Ga–H stretches of gallane with 2 quanta

In gallane (SMILES [GaH3]), take 3 Ga–H bonds that share their Ga atom, and no other motion. With Δrᵢ a bond's extension and Morse parameters a = 1.39 Å⁻¹, let xᵢ = aᵢΔrᵢ ∈ ℝ, pᵢ = −i∂/∂xᵢ and yᵢ = 1 − exp(−xᵢ). Masses, angles and B3LYP/def2-TZVPP force constants, rounded, give in cm⁻¹

H = 32.8(p₁² + p₂² + p₃²) − 0.47(p₁p₂ + p₁p₃ + p₂p₃) + 29100(y₁² + y₂² + y₃²) + 390(y₁y₂ + y₁y₃ + y₂y₃).

With eigenvalues E₀ ≤ E₁ ≤ … counted by multiplicity, enclose the cluster E₄ to E₉, in which the bonds share 2 quanta. All claims are about this model, not about experiment.

Bounds, including derived ones and the highest Ritz value, are rounded outwards (lower ones down, upper ones up), and the fraction paid for each cross term is rounded up. Percentages come from the printed numbers.

Uncoupled, the Morse levels are 1953.950(v + ½) − 32.8(v + ½)². In products of those states the cluster's diagonal energies are 6618.6 for |200⟩, |020⟩, |002⟩; 6684.7 for |110⟩, |101⟩, |011⟩. Moving one quantum gives elements such as ⟨200|H|110⟩ = −0.6 and ⟨110|H|101⟩ = −0.4; for harmonic bonds 1 and 2 with a single quantum it would be −0.235·29.79 + 195/29.79 = −0.5, where 29.79 is √(29100/32.8). The eigenvalues of this block are the usual local-mode estimate, and are not bounds.

To count levels, pay for each cross term out of its two squares (2|ab| ≤ a² + b²). That leaves 0.984 of the pᵢ² terms and 0.986 of the yᵢ² terms, so H is at least a sum of Morse oscillators with levels 1924.640(v + ½) − 32.2752(v + ½)². It gives E₄ ≥ 6518.3, which is 99.9 too low. But it has just 10 states with at most 2 quanta, and the lowest of the others, |003⟩, proves E₁₀ ≥ 8249.3.

That is 1564 above the highest Ritz value in those 10 products, 6685.12, so Temple's inequality, with that Ritz vector's variance, gives E₉ ≥ 6684.42. For the other levels it would divide by spacings inside the cluster. Lehmann's method needs only the outer gap: if (H − λ)(H − 8249.3) is negative on a j-dimensional space, then E_(10−j) > λ. The table gives the distance between Lehmann's and Ritz's bounds before rounding (but with their floating-point margins), for three levels and for the widest in the cluster, which is also given relative to the cluster's spread of 66.6.

quanta in the basis | functions | E₀ | E₄ | E₉ | widest | widest/spread | time
≤ 2 | 10 | 0.0068 | 0.77 | 0.69 | 1.3 | 2.0% | 40 ms
≤ 4 | 35 | 3.3×10⁻⁵ | 0.080 | 0.064 | 0.12 | 0.18% | 60 ms
≤ 6 | 84 | 3.8×10⁻⁷ | 0.00077 | 0.00061 | 0.00080 | 0.0012% | 100 ms
≤ 8 | 165 | 9.1×10⁻⁸ | 1.2×10⁻⁵ | 8.5×10⁻⁶ | 1.2×10⁻⁵ | 1.8×10⁻⁵% | 400 ms

The best enclosures are 2906.51231 ≤ E₀ ≤ 2906.51232 and the following. The last column is the Ritz state's weight on products with all quanta in one bond, uncertified.

level | enclosure | block's eigenvalue | which is | weight
E₄ | [6618.23944, 6618.23946] | 6618.583 | too high | 1.00
E₅, E₆ | [6618.30601, 6618.30603] | 6618.642 | too high | 1.00
E₇ | [6683.41407, 6683.41409] | 6683.834 | too high | 0.0004
E₈, E₉ | [6684.81824, 6684.81826] | 6685.108 | too high | 0.0001

The same calculation encloses the lower clusters. The lowest 3 levels of a cluster span [1.4269, 1.4270] with 1 quantum and [0.066550, 0.066590] with 2. So for these Ga–H bonds the span provably shrinks from 1 to 2 quanta.

Gaps and ratios use the printed bounds unless stated. Intermediate decimals and uncertified values are each rounded from full precision.